Four electrons in a row of four wells, in one dimension

Four electrons (ħ = m = 1) move in the continuum on the whole line, in the potential v(x) = −6/cosh²(x + 3.75) − 6/cosh²(x + 1.25) − 7/cosh²(x − 1.25) − 6/cosh²(x − 3.75). They have the softened Coulomb repulsion w(r) = 1/√(r² + 1). E is the lowest singlet, and E′ the lowest triplet.

Bounds, including those on v, orbital energies and Onsager's cost, are rounded outwards (lower ones down, upper ones up). Gaps and the percentage recovered come from the printed numbers.

Cutting the line at ±7 with Neumann conditions can only lower E, and v ≥ −0.037 outside. With one, two, three or four electrons out there, their repulsion dropped and the rest bounded as below, the energy is at least −15.210 − 0.037 = −15.247, −10.814 − 2 × 0.037 = −10.888, −5.832 − 3 × 0.037 = −5.943 or −4 × 0.037 = −0.148. So a lower bound for |x| < 7 holds on the whole line, up to −15.247.

Inside the cuts, orbitals 1 to 4 have energies of at least −5.832, −5.042, −4.808, −4.737. Dropping w gives E ≥ −2 × 5.832 − 2 × 5.042 = −21.748.

Onsager: w is positive definite, so the four electrons with countercharges 0.8, 0.8, 1.7 and 0.6 at −3.75, −1.25, 1.25 and 3.75 have energy ≥ 0, self-terms included. In place of their repulsion, v gains 0.8w(|x + 3.75|) + 0.8w(|x + 1.25|) + 1.7w(|x − 1.25|) + 0.6w(|x − 3.75|), at a cost of ½(4 + 0.8² + 0.8² + 1.7² + 0.6²)w(0) + 3.02w(2.5) + 1.84w(5) + 0.48w(7.5) ≤ 5.811. The new levels inside the cuts give E ≥ −2 × 3.597 − 2 × 3.344 − 5.811 = −19.693, recovering 77% of w's effect (about 2.67).

A preliminary trial state gives E ≤ −19.07. Bazley's inequality w ≥ P[P(w + c)⁻¹P]⁻¹P − c holds for any projection P and shift c > 0. If P keeps the orbital products with energy under the cutoff −19.07 + 6c, all others stay at or above −19.07, and a finite matrix gives the bound. Projected singly, the pairs in the orbitals (1,1,2,2), even or odd under exchange, would trade means for harmonic means:
pair | number | ⟨w⟩ | 1/⟨1/(w + 0.2)⟩ − 0.2
(1,1) even | 1 | 0.864 | 0.840
(1,2) odd | 3 | 0.386 − 0.008 ≈ 0.378 | 0.359
(1,2) even | 1 | 0.386 + 0.008 ≈ 0.394 | 0.367
(2,2) even | 1 | 0.784 | 0.718
First order is about −21.748 + 0.864 + 3 × 0.378 + 0.394 + 0.784 ≈ −18.572. The cutoff −17.87 keeps 67 singlets and gives −19.091. The best trial state's main configurations in the first eight orbitals have these uncertified weights.
orbitals | energy | in that matrix's lowest state | in the best trial state
(1,1,2,4) | −2 × 5.832 − 5.042 − 4.737 = −21.443 | 0.4188 | 0.4214
(1,1,3,4) | −2 × 5.832 − 4.808 − 4.737 = −21.209 | 0.2584 | 0.2541
(1,1,2,2) | −2 × 5.832 − 2 × 5.042 = −21.748 | 0.1709 | 0.1708
(1,1,2,3) | −2 × 5.832 − 5.042 − 4.808 = −21.514 | 0.0917 | 0.0898
(1,2,3,4) | −5.832 − 5.042 − 4.808 − 4.737 = −20.419 | 0.0285 | 0.0307
(1,2,2,3) | −5.832 − 2 × 5.042 − 4.808 = −20.724 | 0.0124 | 0.0132
(1,1,3,3) | −2 × 5.832 − 2 × 4.808 = −21.280 | 0.0102 | 0.0100
all others | – | 0.0091 | 0.0100

Rayleigh–Ritz with walls at ±7 gives upper bounds, and gaps are relative to w's effect, 2.67.
c | cutoff | Neumann states | lower | upper | gap | time
0.2 | −17.87 | 67 | −19.091 | −19.076 | 0.56% | 60 ms
0.5 | −16.07 | 177 | −19.0819 | −19.0781 | 0.14% | 80 ms
1 | −13.07 | 619 | −19.07926 | −19.07858 | 0.025% | 0.27 s
1.5 | −10.07 | 1548 | −19.07885 | −19.07865 | 0.0075% | 1.7 s
At the fixed cutoff −13.07, c = 0.05 gives −19.08034, c = 0.5 gives −19.07957, c = 1 gives −19.07926 and c = 1.1 gives only the omitted states' −13.07 − 6 × 1.1 = −19.67. Altogether −19.07885 ≤ E ≤ −19.07865.

The same method encloses the other states.
state | bound without w (inside the cuts) | main orbitals and weight | lower | upper | minus E
lowest triplet | −21.514 | (1,1,3,4), 54% | −19.06518 | −19.06443 | [0.01347, 0.01442]
lowest quintet | −20.419 | (1,2,3,4), 99% | −18.6723709 | −18.6723627 | [0.4062791, 0.4064873]
The ratio of the quintet's excitation energy to the triplet's lies in [28.1, 30.2].

Other repulsions give:
w | E | E′ − E
0.1/√(r² + 1) | [−21.43237, −21.43231] | [0.18503, 0.18514]
0.25/√(r² + 1) | [−20.98284, −20.98263] | [0.12646, 0.12684]
0.5/√(r² + 1) | [−20.30400, −20.30354] | [0.07470, 0.07558]
1.5/√(r² + 1) | [−17.9965, −17.9949] | [0.0036, 0.0069]